Ising model on the sodalite net, with J₁, J₄ and J₅

The infinite sodalite net has sites (2,1,0), (1,2,0), (2,0,1), (0,2,1), (1,0,2), (0,1,2), repeated with periods (2,2,2), (2,−2,2) and (−2,2,2), with metric R² = x² + y² + z². Each site has a spin σ = ±1, and H = Σ J σᵢσⱼ, counting each pair once, with couplings labelled by symmetry class.

class | R² | example | pairs per site
1 | 2 | (2,1,0) to (1,2,0) | 2
4 | 8 | (2,1,0) to (0,1,2) | 2
5 | 10 | (−2,1,0) to (1,2,0) | 4

Bound the ground-state energy per site, E₀, for (J₁, J₄, J₅) = (3, 1, −1), (−3, −1, 1), (−8, 1, 1), (−8, 7, −3) and (2, −2, 1).

With spatial averages C = ⟨σᵢσⱼ⟩, the energy per site is E = 2J₁C₁ + 2J₄C₄ + 4J₅C₅. An inequality that holds in every state of a small cluster can be averaged over all the cluster's symmetry images. That makes it a linear constraint on these moments in any configuration, periodic or not. Below, a, b, c, … are the values on a cluster's sites, in order, and brackets give the classes of their pairs. Each step adds a constraint that the last optimum violates, and minimizes E again. The steps were picked from a wider search, with the final certificate known.

For (3, 1, −1), E = 6C₁ + 2C₄ − 4C₅. Term by term, E ≥ −12 at the moments (C₁, C₄, C₅) = (−1, −1, 1).
On the 4-site cluster a (2,−1,0), b (2,1,0), c (1,2,0), d (3,2,0) [bc, bd in class 1; ab, cd in a further class 2, with R² = 4; ac, ad in 5], ⟨(b+c+d−a)²⟩ = 4 + 4C₁ − 4C₅, so L₁ = 1 + C₁ − C₅ ≥ 0. It was −1 at the last optimum; now linear programming gives E ≥ −8 at (−1, −1, 0).
On the tetrahedron a (−2,0,1), b (1,0,2), c (1,2,0), d (0,2,1) [cd in 1; bc, da in 4; ab in 5], one of a = b, b ≠ c, c ≠ d, d ≠ a must fail. Their failure rates obey (1 − C₅)/2 + 2(1 + C₄)/2 + (1 + C₁)/2 ≥ 1, or L₂ = 2 + C₁ + 2C₄ − C₅ ≥ 0. It was −1; now E ≥ −7 at (−1, −1/2, 0).
On the tetrahedron a (1,2,0), b (2,−1,0), c (2,0,1), d (2,1,0) [bc, cd, da in 1; ab in 5], one of a = b, b ≠ c, c ≠ d, d ≠ a must fail. Their failure rates obey (1 − C₅)/2 + 3(1 + C₁)/2 ≥ 1, or L₃ = 2 + 3C₁ − C₅ ≥ 0. It was −1; now E ≥ −6 at (−1/2, −1/2, 1/2).
On a (2,0,−1), b (2,−1,0), c (2,1,0), d (1,2,0), e (3,2,0), f (1,0,2), g (0,1,2) [ab, ac, cd, ce, fg in 1; bc, de in 2; ad, ae, bf, cf, dg in a further class 3, with R² = 6; cg, df in 4; af, bd, be in 5; bg, ef in a further class 6, with R² = 12; ag, eg in a further class 7, with R² = 14], ⟨(c+d+e+2f+2g−a−b)²⟩ = 13 + 12C₁ + 8C₄ − 8C₅ ≥ 1, as the sum is odd, so L₄ = 3 + 3C₁ + 2C₄ − 2C₅ ≥ 0. It was −1/2; now E ≥ −11/2 at (−1/2, −1/4, 1/2).
On a (2,0,−1), b (2,1,0), c (−1,2,0), d (1,2,0), e (3,2,0), f (2,3,0), g (2,0,1), k (1,0,2), add these lines, whose means follow the arrows:
  bd + bg + df + ef + gk → 5C₁
  2dk → 2C₄
  −(af + ak + bc) → −3C₅
  de − cd → 0, in class 2
  bk + dg − (ad + ae) → 0, in class 3
  ek − ck → 0, in class 6
  fk − cg → 0, in class 7
Over 2⁸ states the least sum is −4, so L₅ = 4 + 5C₁ + 2C₄ − 3C₅ ≥ 0. It was −1/2; now E ≥ −5 at (−1/2, 0, 1/2).
The certificate is E + 5 = L₁ + L₅, in which no term is negative. From above, a search of periodic cells suggests σ = −1 only at (2,0,−1), (0,2,−1), (1,−2,0), (2,1,0), (−1,2,0), (2,3,0), (0,−2,1), (−2,0,1), (1,0,2), (3,0,2), (0,1,2), (0,3,2), with periods (4,4,0), (4,0,4), (0,4,4) (24-site cell). Per cell 36 of 48, 24 of 48 and 24 of 96 pairs are antiparallel, which matches the optimum, so E₀ = −5.
Relative to the ordering energy (a uniformly random configuration’s energy minus this one’s), 5, the gap went 140%, 60%, 40%, 20%, 10%, 0, and dropping one constraint reopens it to 6.7% (L₁) or 10% (L₅). For general couplings the multipliers are −J₁ − 2J₄ − 6J₅ on L₁, J₁ − J₄ + 2J₅ on L₃ and J₄ on L₅. Varying J₅ alone, the proof holds for −1 ≤ J₅ ≤ −5/6. Above −5/6 the structure is beaten by σ = −1 only at (1,2,0), (3,2,0), (2,0,1), (0,1,2), (0,3,2), (2,0,3), with periods (4,0,0), (0,4,0), (0,0,4) (12-site cell), with moments (−1, −1, −1).

For (−3, −1, 1), E = −6C₁ − 2C₄ + 4C₅. With L₁ to L₅, E ≥ −12 at (1, 1, −1).
On the sites of L₁, ⟨(a−b+c+d)²⟩ = 4 − 4C₁ + 4C₅, so L₆ = 1 − C₁ + C₅ ≥ 0. It was −1; now E ≥ −8 at (1, 1, 0).
On the tetrahedron a (2,−1,0), b (2,0,1), c (2,1,0), d (1,2,0) [ab, bc, cd in 1; da in 5], one of a = b, b = c, c = d, d ≠ a must fail. Their failure rates obey 3(1 − C₁)/2 + (1 + C₅)/2 ≥ 1, or L₇ = 2 − 3C₁ + C₅ ≥ 0. It was −1; now E ≥ −7 at (1/2, 1, −1/2).
On the tetrahedron a (1,2,0), b (2,1,0), c (0,1,2), d (−2,1,0) [ab in 1; bc, cd in 4; da in 5], one of a = b, b = c, c = d, d ≠ a must fail. Their failure rates obey (1 − C₁)/2 + 2(1 − C₄)/2 + (1 + C₅)/2 ≥ 1, or L₈ = 2 − C₁ − 2C₄ + C₅ ≥ 0. It was −1; now E ≥ −6 at (1/2, 1/2, −1/2).
On a (−2,1,0), b (2,1,0), c (1,2,0), d (2,0,1), e (0,2,1), f (0,1,2), add:
  −(bc + bd + ef) − 5ce → −8C₁
  −(bf + de) → −2C₄
  4ac → 4C₅
  be + cd + cf + df − 4ae → 0, in class 3
Over 2⁶ states the least sum is −6, so L₉ = 3 − 4C₁ − C₄ + 2C₅ ≥ 0. It was −1/2; now E ≥ −11/2 at (1/4, 1/2, −3/4).
On the tetrahedron a (1,2,0), b (1,0,2), c (−2,0,1), d (−2,3,0) [ab in 4; bc, cd, da in 5], one of a = b, b ≠ c, c ≠ d, d ≠ a must fail. Their failure rates obey (1 − C₄)/2 + 3(1 + C₅)/2 ≥ 1, or L₁₀ = 2 − C₄ + 3C₅ ≥ 0. It was −3/4; now E ≥ −100/19 at (7/19, 11/19, −9/19).
On a (2,0,−1), b (2,−1,0), c (2,1,0), d (1,2,0), e (3,2,0), f (2,3,0), g (2,0,1), k (0,2,1), l (1,0,2), add:
  −(bg + df) − 2(ab + ef) − 3(cd + cg + dk + gl) → −18C₁
  −5(dl + gk) → −10C₄
  4(bd + fg) + 3(af + be) + 2(al + ek) → 18C₅
  2(ag + de) − 2(bc + cf) → 0, in class 2
  5kl + 3(ck + cl) + dg − 2(ae + bl + fk) − 3(ad + eg) → 0, in class 3
Over 2⁹ states the least sum is −18, so L₁₁ = 9 − 9C₁ − 5C₄ + 9C₅ ≥ 0. It was −28/19; now E ≥ −5 at (1/2, 0, −1/2).
The certificate is E + 5 = (1/4)L₇ + (3/4)L₉ + (1/4)L₁₁. Take σ = −1 only where x + y − z ≡ 1, 3 mod 8 (24-site cell). Per cell 12 of 48, 24 of 48 and 72 of 96 pairs are antiparallel, which matches the optimum, so E₀ = −5.
Relative to the ordering energy, 5, the gap went 140%, 60%, 40%, 20%, 10%, 5.3%, 0, and dropping one constraint reopens it to 4.6% (L₉) or 5.3% (L₁₁). Dropping just L₇ costs nothing. The simpler choice of σ = +1 everywhere has moments (1, 1, 1), so the certificate's nonzero term is L₁₁ = 4, and it lies (1/4)·4 = 1 above the lower bound.

For (−8, 1, 1), E = −16C₁ + 2C₄ + 4C₅. With L₁ to L₁₁, E ≥ −14 at (1, −1, 1).
On a (2,0,1), b (2,1,0), c (1,2,0), d (0,2,1) [ab, bc, cd in 1; da in 4], one of a = b, b = c, c = d, d ≠ a must fail. Their failure rates obey 3(1 − C₁)/2 + (1 + C₄)/2 ≥ 1, or L₁₂ = 2 − 3C₁ + C₄ ≥ 0. It was −2; now E ≥ −11 at (1/2, −1/2, −1/2).
On a (2,1,0), b (−1,2,0), c (1,2,0), d (2,3,0), e (2,0,1), f (1,0,2), g (0,1,2) [ac, ae, cd, ef, fg in 1; ad, bc in 2; af, bg, ce, cg, eg in 3; ag, cf in 4; ab, bd, de in 5; bf, dg in 6; be, df in 7], ⟨(a+2b−c+2d+e−f+g)²⟩ = 13 − 8C₁ + 4C₄ + 16C₅ ≥ 1, so L₁₃ = 3 − 2C₁ + C₄ + 4C₅ ≥ 0. It was −1/2; now E ≥ −142/13 at (7/13, −5/13, −5/13).
On a (1,0,−2), b (2,0,−1), c (1,−2,0), d (2,−1,0), e (2,1,0), f (1,2,0), g (2,0,1), k (0,2,1), l (1,0,2), add:
  −cd − 2(ab + bd + dg + eg + fk + gl) − 3be − 5ef → −21C₁
  4gk + ac + cl + fl → 7C₄
  2ag + bl + df → 4C₅
  2bf − 2kl → 0, in class 3
  2ak − 2dk → 0, in class 7
  cf − al → 0, in a further class 8, with R² = 16
Over 2⁹ states the least sum is −14, so L₁₄ = 14 − 21C₁ + 7C₄ + 4C₅ ≥ 0. It was −20/13; now E ≥ −32/3 at (2/3, 0, 0).
The certificate is E + 32/3 = (10/3)L₇ + (5/6)L₁₂ + (1/6)L₁₄. Take σ = −1 only where x − z ≡ 1, 2, 3 mod 8 (12-site cell). Per cell 4 of 24, 12 of 24 and 24 of 48 pairs are antiparallel, which matches the optimum, so E₀ = −32/3.
Relative to the ordering energy, 32/3, the gap went 31%, 3.1%, 2.4%, 0, and dropping one constraint reopens it to 4.5% (L₇), 4.5% (L₁₂) or 2.4% (L₁₄). For general couplings the multipliers are (−2J₁ − 6J₄)/3 on L₇, (−7J₁ − 9J₄ − 42J₅)/6 on L₁₂ and (J₁ + 3J₄ + 6J₅)/6 on L₁₄. Varying J₅ alone, the proof holds for 5/6 ≤ J₅ ≤ 47/42. Below 5/6 the structure is beaten by σ = +1 everywhere, with moments (1, 1, 1).

For (−8, 7, −3), E = −16C₁ + 14C₄ − 12C₅. With L₁ to L₁₄, E ≥ −202/7 at (3/7, −5/7, 1).
On the tetrahedron a (−2,0,1), b (−2,3,0), c (1,2,0), d (1,0,2) [cd in 4; ab, bc, da in 5], one of a = b, b = c, c ≠ d, d = a must fail. Their failure rates obey 3(1 − C₅)/2 + (1 + C₄)/2 ≥ 1, or L₁₅ = 2 + C₄ − 3C₅ ≥ 0. It was −12/7; now E ≥ −70/3 at (1/3, −1, 1/3).
The certificate is E + 70/3 = (16/3)L₁₂ + 4L₁₅ + (14/3)(1 + C₄). Take σ = −1 only at (0,2,1), (1,0,2), (3,0,2), (0,1,2), (0,3,2), (0,2,3), with periods (4,0,0), (0,4,0), (0,0,4) (12-site cell). Per cell 8 of 24, 24 of 24 and 16 of 48 pairs are antiparallel, which matches the optimum, so E₀ = −70/3.
Relative to the ordering energy, 70/3, the gap went 24%, 0, and dropping one constraint reopens it to 4.4% (L₁₂) or 24% (L₁₅). As C₅ = 1/3 − (1/3)L₁₅ + (1/3)(1 + C₄), any configuration within ε of E₀ has 1/3 − (1/12)ε ≤ C₅ ≤ 1/3 + (1/14)ε.

For (2, −2, 1), E = 4C₁ − 4C₄ + 4C₅. With L₁ to L₁₅, E ≥ −76/9 at (−7/9, 1, −1/3).
On a (2,0,1), b (0,2,1), c (1,2,0), d (2,1,0) [bc, cd, da in 1; ab in 4], one of a = b, b ≠ c, c ≠ d, d ≠ a must fail. Their failure rates obey (1 − C₄)/2 + 3(1 + C₁)/2 ≥ 1, or L₁₆ = 2 + 3C₁ − C₄ ≥ 0. It was −4/3; now E ≥ −20/3 at (−1/3, 1, −1/3).
The certificate is E + 20/3 = (4/3)L₁₀ + (4/3)L₁₆ + (4/3)(1 − C₄). Take σ = +1 only where x ≡ 1 mod 2 (6-site cell). Per cell 8 of 12, 0 of 12 and 16 of 24 pairs are antiparallel, which matches the optimum, so E₀ = −20/3.
Relative to the ordering energy, 20/3, the gap went 27%, 0, and dropping one constraint reopens it to 29% (L₁₀) or 27% (L₁₆). As C₁ = −1/3 + (1/3)L₁₆ − (1/3)(1 − C₄), any configuration within ε of E₀ has −1/3 − (1/4)ε ≤ C₁ ≤ −1/3 + (1/4)ε.

The searches whose results were kept took 0.5 s.